Lower bounds from smaller clusters, for charges (+2, −1, −1, −1) of masses (1.5, 1, 1, 1) in a plane

Four point charges move in a continuous plane, with H = Σ pᵢ²/2mᵢ + Σᵢ<ⱼ qᵢqⱼ/rᵢⱼ and ħ = 1. Particles 1 to 4 have charges +2, −1, −1, −1 and masses 1.5, 1, 1, 1. E is the bottom of the spectrum, at zero total momentum. No exclusion principle is imposed, as if identical particles were bosons or all had different internal states. Labels such as 12 name groups of particles. Bound E by splitting H.

Bounds are rounded outwards (lower ones down, upper ones up). Gaps, and percentages of them, come from the printed numbers.

If H is split into pieces, E is at least the sum of their ground energies. An attraction −g/r with kinetic energy νk²/2, where the momentum k is conjugate to the separation, has the ground energy −2g²/ν. An isolated pair has ν = 1/mᵢ + 1/mⱼ:
attracting pairs | g | ν | energy alone
12, 13, 14 | 2 | 5/3 | −4.8

Drop the repulsions (23, 24, 34) and divide each particle's kinetic energy equally among its attractions. Rounded down, the pairs get ν₁₂ = ν₁₃ = ν₁₄ = 11/9, so E ≥ −2[3 × 4/(11/9)] ≥ −19.637. Tuning the shares was found to gain under 1%.

At zero total momentum p₁ can be eliminated, and any combination Σcₙpₙ with cⱼ − cᵢ = 1 (and c₁ = 0) is conjugate to the separation of i and j. A semidefinite program picks
k₁₂ = p₂ + 0.196p₃ + 0.196p₄, ν₁₂ = 1.546
k₁₃ = 0.196p₂ + p₃ + 0.196p₄, ν₁₃ = 1.546
k₁₄ = 0.196p₂ + 0.196p₃ + p₄, ν₁₄ = 1.546
To three decimals, Σνk² is 1.665p₂² + 1.665p₃² + 1.665p₄² + 1.331p₂·p₃ + 1.331p₂·p₄ + 1.331p₃·p₄, and twice the kinetic energy is 1.667p₂² + 1.667p₃² + 1.667p₄² + 1.333p₂·p₃ + 1.333p₂·p₄ + 1.333p₃·p₄. Unrounded, the latter minus the former is positive semidefinite. So E ≥ −2[3 × 4/1.546] ≥ −15.524.

A triple can also keep part of a repulsion. Each takes a positive part of the kinetic form, which fixes its three ν (rounded here, with their shares of the isolated values; the rest of each is spent in triples that lack that pair). Its energy is at least inf (hφ)/φ for its Hamiltonian h and any φ > 0 (Barta). Here log φ is a polynomial of 255 terms in compactified distances, and Bernstein expansions verify the infimum. With optimized shares:
123 (and likewise 124, 134): potential −1/r₁₂ − 1/r₁₃ + 1/r₂₃, with ν₁₂ = 0.8261 (50%), ν₁₃ = 0.8261 (50%), ν₂₃ = 0.7057 (35%). Its pair 12 alone would have −2.421, and the triple is above −2.7502.
So E ≥ −3 × 2.7502 ≥ −8.251.

From above, 200 correlated Gaussians give E ≤ −7.768, in ball arithmetic. Relative to that energy:
pieces | E ≥ | gap | seconds
pairs, equal shares | −19.637 | 153% | –
pairs, mixed momenta | −15.524 | 99.8% | 0.02
triples | −8.251 | 6.2% | 47
Thus −8.251 ≤ E ≤ −7.768, from the row for triples. Triples close 94% of the gap that pairs leave.

The rest is uncertified. The triples' own trial energies add up to −8.166, so up to about 18% of their gap comes from bounding them, and the rest from the splitting. With the repulsions dropped, the best triples would give about −15.3. In the Gaussian state the repulsion is 5.04 (23, 24, 34), or 65% of the pairs' gap of 7.756.

The relaxations' optimal ⟨1/r⟩, beside the Gaussian state's:
pairs | coupling | pairs' optimum | triples' optimum | Gaussians
12, 13, 14 | −2 | 5.17 | 3.4 | 3.43
23, 24, 34 | +1 | dropped | 1.5 | 1.68